Casimir bounds for Mn₈ as an 8-site fragment of the face-centred cubic lattice

Sites 1, 3, 4, 5, 7 are Mn²⁺ (s = 5/2); sites 2, 6, 8 are Mn³⁺ (s = 2). H = Σ J Sᵢ·Sⱼ over 15 bonds (model values, cm⁻¹):
J = 10 on 1–2, 1–6, 2–3, 2–5, 2–7, 3–6, 4–8, 5–6, 6–7, 7–8
J = 6 on 2–6
J = 2 on 1–5, 3–4, 3–7, 4–7
Bound E₀, the lowest of its 972,000 energies, by splitting H into solvable pieces.

Bounds are rounded outwards (lower ones down, upper ones up). Gaps, the slack and its shares come from the printed numbers.

If H is a sum of pieces, E₀ is at least the sum of their lowest eigenvalues. S(A) sums the spins on the sites A, so S(A)² = Σ s(s+1) + 2Σ Sᵢ·Sⱼ. Two such spins of sizes a and b, coupled to c (written a ⊗ b → c), have S(A)·S(B) = [c(c+1) − a(a+1) − b(b+1)]/2. Images are under the 4 symmetries generated by (2 6) and (1 5).

Minimizing each bond, E₀ ≥ −10×10×2×(5/2 + 1) − 4×2×(5/2)×(5/2 + 1) − 6×2×(2 + 1) = −806. That would need S₇·S(2,3,4,6,8) = −3×7 − 2×8.75 = −38.5, below its minimum −30.

A star is a site with some of its neighbours. A linear program shares the couplings among stars:
  3 S₂·S(1,3,5,6,7) ≥ −3×2×(12 + 1) = −78; likewise S₆·S(1,2,3,5,7)
  S₇·S(2,3,4,6,8) ≥ −(5/2)×(11 + 1) = −30
  6 S₂·S(1,3,5,7) ≥ −6×2×(10 + 1) = −132; likewise S₆·S(1,3,5,7)
  S₃·S(2,4,6,7) ≥ −(5/2)×(9 + 1) = −25
  S₁·S(2,5,6) ≥ −(5/2)×(13/2 + 1) = −18.75; likewise S₅·S(1,2,6)
  S₄·S(3,7,8) ≥ −(5/2)×(7 + 1) = −20
  9 S₈·S(4,7) ≥ −9×2×(5 + 1) = −108
Pairs in several pieces get their full J: 6 + 3 + 1 = 10 on 1–2, 2–3, 2–7; 2×1 = 2 on 1–5, 3–4, 3–7, 4–7; 2×3 = 6 on 2–6; 9 + 1 = 10 on 4–8, 7–8 (and pairs equivalent by symmetry). So E₀ ≥ −2×78 − 30 − 2×132 − 25 − 2×18.75 − 20 − 108 = −640.5. No weights do better: ⟨Sᵢ·Sⱼ⟩ = −5.875 on 1–2, 1–6, 2–5, 5–6; −7 on 1–5, 7–8; −5 on 2–3, 3–6, 4–8; −4 on 2–6; −5.25 on 2–7, 6–7; −8.75 on 3–4; −6.25 on 3–7, 4–7 obeys all such inequalities at this energy. But it makes S(1,2,5,6)² = 29.5 + 2×(−4×5.875 − 7 − 4) = −39.5, below its minimum 0.

Adding triangles and tetrahedra:
  (20/3) S₂·S(1,3,5,7) ≥ −(20/3)×2×(10 + 1) = −440/3; likewise S₆·S(1,3,5,7)
  (5/3) S(1,2,5,6)² ≥ 0
  S(2,3,6,7)² ≥ 0
  (4/3) S₃·S(2,4,6) ≥ −(4/3)×(5/2)×(13/2 + 1) = −25
  (2/3) S₇·S(2,6,8) ≥ −(2/3)×(5/2)×(6 + 1) = −35/3
  (1/3) S(2,6,7)² ≥ (1/3)×(1/2)×(3/2) = 1/4
  (2/3) S₄·S(3,8) ≥ −(2/3)×(5/2)×(9/2 + 1) = −55/6
  S(4,7,8)² ≥ 0
  (22/3) S₈·S(4,7) ≥ −(22/3)×2×(5 + 1) = −88
  −(4/3) S₁·S₅ ≥ −(4/3)×(5/2)×(5/2) = −25/3
Pairs in several pieces get their full J: 20/3 + 10/3 = 10 on 1–2; 10/3 − 4/3 = 2 on 1–5; 20/3 + 2 + 4/3 = 10 on 2–3; 10/3 + 2 + 2/3 = 6 on 2–6; 20/3 + 2 + 2×2/3 = 10 on 2–7; 4/3 + 2/3 = 2 on 3–4; 22/3 + 2 + 2/3 = 10 on 4–8, 7–8 (and pairs equivalent by symmetry). Subtract the squares' s(s+1) terms, 7×6 + (23/3)×(35/4) = 1309/12. So E₀ ≥ −2×440/3 − 25 − 35/3 + 1/4 − 55/6 − 88 − 25/3 − 1309/12 = −1633/3. Bicliques such as S(2,6)·S(1,3,5,7) gain nothing.

S(A)², S(B)² and S(A)·S(B) commute, so mixed pieces are solvable too, bonded or not:
  10 S(2,6)·S(1,3,5,7) + 3 S(2,6)² + 1.5 S(1,3,5,7)² is least at 4 ⊗ 10 → 6: 10×(−44) + 3×20 + 1.5×110 = −215
  −3 S₁·S(3,7) + 0.5 S(3,7)² is least at 5/2 ⊗ 5 → 15/2: −3×12.5 + 0.5×30 = −22.5 [2 images]
  −3 S₇·S(3,4) + S(3,4)² is least at 5/2 ⊗ 3 → 11/2: −3×7.5 + 12 = −10.5
  10 S₈·S(4,7) + 2.5 S(4,7)² is least at 2 ⊗ 4 → 2: 10×(−10) + 2.5×20 = −50
  −S₁·S₅ ≥ −(5/2)×(5/2) = −6.25
Pairs in several pieces get their full J: 3 − 3 = 0 on 1–3, 1–7; 3 − 1 = 2 on 1–5; 3 + 2×1 − 3 = 2 on 3–7; 5 − 3 = 2 on 4–7 (and pairs equivalent by symmetry). Subtract the squares' s(s+1) terms, 6×6 + 15×8.75 = 167.25. So E₀ ≥ −215 − 2×22.5 − 10.5 − 50 − 6.25 − 167.25 = −494.

Any state's mean energy bounds E₀ from above. A collinear state with 2, 6, 8 down frustrates 1–5, 2–6, 3–4, 3–7, 4–7 and gives −10×50 + 4×12.5 + 24 = −426. In a coupled state Sᵢ acts as gᵢS(A) (projection theorem), with g = 1 at first. Joining A to B adds the energy K times the product S(A)·S(B), where K = Σ J gᵢgⱼ over the bonds between them:
  Align S(1,3,5,7) to 10: g = 1/4, inner bonds 2×2×6.25 = 25.
  Align S(2,6) to 4: g = 1/2, inner bonds 6×4 = 24.
  S(1,3,5,7) with S(2,6), 10 ⊗ 4 → 6: product (42 − 110 − 20)/2 = −44, K = 8×10×(1/4)×(1/2) = 10, energy −440; g scales by (110 − 44)/42 = 11/7 and −4/7.
  S(1,2,3,5,6,7) with S₄, 6 ⊗ 5/2 → 17/2: product (80.75 − 42 − 8.75)/2 = 15, K = 2×2×(11/28) = 11/7, energy 165/7; g scales by (42 + 15)/80.75 = 12/17 and 5/17.
  S(1…7) with S₈, 17/2 ⊗ 2 → 13/2: product (48.75 − 80.75 − 6)/2 = −19, K = 10×(5/17) + 10×(33/119) = 40/7, energy −760/7.
So E₀ ≤ 25 + 24 − 440 + 165/7 − 760/7 = −476, with S = 13/2.

method | certified E₀ | relative gap to −485.11
15 bonds | ≥ −806.00 | 66%
+ 102 stars | ≥ −640.50 | 32%
+ 12 triangles and tetrahedra | ≥ −544.34 | 12%
+ 19 bicliques | ≥ −544.34 | 12%
6 pieces as above | ≥ −494.00 | 1.8%
best mixed pieces found (0.6 s) | ≥ −491.69 | 1.4%
SDP, ⟨O†O⟩ ≥ 0 for O linear in the spins (17 moments, <0.1 s) | ≥ −619.54 | 28%
SDP, O quadratic (201 moments, 0.1 s) | ≥ −486.37 | 0.26%
collinear | ≤ −426.00 | 12%
coupled | ≤ −476.00 | 1.9%
matrix-product state (38 multiplets kept, S = 11/2, 3 s) | ≤ −485.11 | 0

Uncertified ⟨Sᵢ·Sⱼ⟩, averaged over images, in the matrix-product state (coupled state in brackets): −5.52 (−5.50) on 1–2, 6.25 (6.25) on 1–5, −5.43 (−5.50) on 2–3, 4.00 (4.00) on 2–6, −5.25 (−5.50) on 2–7, 0.70 (5.89) on 3–4, 5.65 (6.25) on 3–7, 3.33 (5.89) on 4–7, −5.80 (−5.59) on 4–8, −4.85 (−5.27) on 7–8. The last split's slack, −485.11 + 494 = 8.89, divides among its pieces by how far their means in that state (from unrounded correlations) exceed their minima:
piece | mean | minimum | share with images
10 S₈·S(4,7) + 2.5 S(4,7)² | −46.1 | −50 | 44%
−3 S₇·S(3,4) + S(3,4)² | −8.04 | −10.5 | 28%
10 S(2,6)·S(1,3,5,7) + 3 S(2,6)² + 1.5 S(1,3,5,7)² | −213.53 | −215 | 17%
−3 S₁·S(3,7) + 0.5 S(3,7)² | −21.98 | −22.5 | 12%
−S₁·S₅ | −6.25 | −6.25 | 0%
Rounding makes the shares total 101%.